Eight spin-½ electrons on Haldane's sphere at 2l = 5 with softened Coulomb repulsion, total spin 1

N = 8 spin-½ electrons share the 6 orbitals of one Landau level on a sphere, a finite shell with l = 5/2. That is the value 2l = (3/4) N − 1 of the singlet ν = 4/3 state. With n_m the number of pairs of angular momentum 2l − m (spin triplets for odd m, singlets otherwise), and Haldane's pseudopotentials V_m as coefficients,
H = 0.2986 n₀ + 0.2752 n₁ + 0.2592 n₂ + 0.2486 n₃ + 0.2421 n₄ + 0.239 n₅.
These are the rounded values for 1/√(r² + 9) (in units of e²/εℓ) in the n = 0 Landau level, with r the chord in magnetic lengths ℓ and radius √(5/2). There is no neutralizing background. Bound the lowest energy E with total spin S = 1.

Bounds are rounded outwards (lower ones down, upper ones up), and the certificate's constant down. Gaps come from the printed numbers.

The 6 numbers n_m ≥ 0 sum to 28, of which S(S + 1)/2 + 3N(N − 2)/8 = 19 are triplets. Spread evenly over the pair states they give 7.5110, the mean energy of all 105 states with S = S_z = 1. The best S = 1 vector in 16 occupation states (20 ms) gives E ≤ 7.4605. Gaps to the upper bound are given as shares of the 0.0505 gained below that mean.

Minimizing ⟨H⟩ over mean n_m, under conditions that every state obeys, bounds E from below. The rank-k density multipole has the square G_k = 8 + 2 Σ R_k(m) n_m ≥ 0, where the 6j symbol in R_k(m) = 6(−1)^m{5/2 5/2 5−m; 5/2 5/2 k} makes it a polynomial in x = (5 − m)(6 − m)/17.5 − 1: R₁ = x, R₂ = (105 x² + 6 x − 35)/64. The spin density gives G′_k = 24 + 2 (Σ_triplet − 3 Σ_singlet) R_k n_m ≥ 0. The four holes form h_m = n_m − (1/3) w_m ≥ 0 pairs in a channel of w_m states, so n₀ ≥ 11/3, n₁ ≥ 9, n₂ ≥ 7/3 and so on.
With G₁ alone, the minimum 7.4324 has n₁ = 99/7, n₂ = 9 and n₃ = 34/7, where R₁ ≈ 0.143, −0.314, −0.657 and G₁ = 0.
With G₁ and G₂ alone, the minimum 7.4515 has n₀ ≈ 0.720, n₁ = 19, n₂ = 5/27 and n₄ = 170/21, where R₂ ≈ 0.357, −0.500, −0.414, 0.657 and G₁ = G₂ = 0.
With G₁, …, G₃ alone, the minimum 7.4525 has n₀ = 229/81, n₁ = 248/21, n₂ = 500/81, n₃ ≈ 4.15 and n₅ = 82/27, where R₃ ≈ 0.119, −0.452, 0.376, 0.414, −1.000 and G₁ = G₂ = G₃ = 0.
Each row gives the bound, and the multipole that its minimum violates most (relative to its constant term), both from unrounded n_m.
conditions | E ≥ | gap | worst multipole | time
G_k, k ≤ 1 | 7.4324 | 56% | G₂ = −13 | <1 ms
G_k, k ≤ 2 | 7.4515 | 18% | G₃ = −14 | <1 ms
G_k, k ≤ 3 | 7.4525 | 16% | G′₃ = −5.3 | <1 ms
G_k, k ≤ 4 | 7.4525 | 16% | G′₃ = −5.3 | <1 ms
G_k, k ≤ 5 | 7.4525 | 16% | G′₃ = −5.0 | <1 ms
all G_k, G′_k | 7.4525 | 16% | all ≥ 0 | 1 ms
+ holes | 7.4551 | 11% | all ≥ 0 | 2 ms
Onsager's choice, subtracting the potential's own multipole expansion, gives 7.4510 (gap 19%).

A rounded certificate for the full linear program subtracts
0.01662 G₁ + 0.0052 h₀ + 0.0019 h₄ + 0.0018 h₅ + 0.0008 (triplets − 19)
from H, leaving the constant −0.094994 and pair energies ≥ 0.269640. So E ≥ 28·0.269640 − 0.094994 ≥ 7.4549. The best trial state's excess of 0.0056 over that sits, by unrounded values, in G₁ (69%), h₄ (11%), h₅ (10%) and h₀ (6%), with the other 4% in smaller terms. The unrounded certificate, which isn't printed, proves the stronger 7.4551.

For cubic O, O†O + OO† has no three-body part, so it constrains the n_m too. Its positivity for O = a†a†a† (T1: 10 blocks up to 2×2, 20 ms) leaves the bound as it is. Adding O = a†a†a (T2: 15 blocks up to 6×6, 50 ms) gives 7.4555 (gap 9.9%). In all, 7.4555 ≤ E ≤ 7.4605, with the lower bound from the run with T2, whose own certificate isn't printed.

The mean n_m at each optimum, and the structure factor from all the unrounded n_m (uncertified):
m | x | spread evenly | linear program | + T1, T2 | best trial
0 | 0.71 | 4.71 | 3.67 | 3.67 | 3.73
1 | 0.14 | 11.40 | 10.57 | 10.70 | 10.99
2 | −0.31 | 3.00 | 4.33 | 4.18 | 3.95
3 | −0.66 | 6.33 | 7.43 | 7.27 | 6.69
4 | −0.89 | 1.29 | 1.00 | 1.15 | 1.32
5 | −1.00 | 1.27 | 1.00 | 1.03 | 1.32
G_k/8 for k = 1, …, 5, linear program: 0, 0.16, 0.76, 0.36, 0.33.
+ T1, T2: 0.00, 0.19, 0.70, 0.36, 0.36.
Best trial: 0.03, 0.26, 0.50, 0.46, 0.36.

The same conditions, spin by spin:
S | E ≥ | E ≤
0 | 7.4551 | 7.4556
1 | 7.4555 | 7.4605
2 | 7.4573 | 7.4592
The ground state must have S = 0 or 1. A Zeeman term −B S_z forces S = 2 when B > 0.0037, and can't when 0 ≤ B < 0.0008.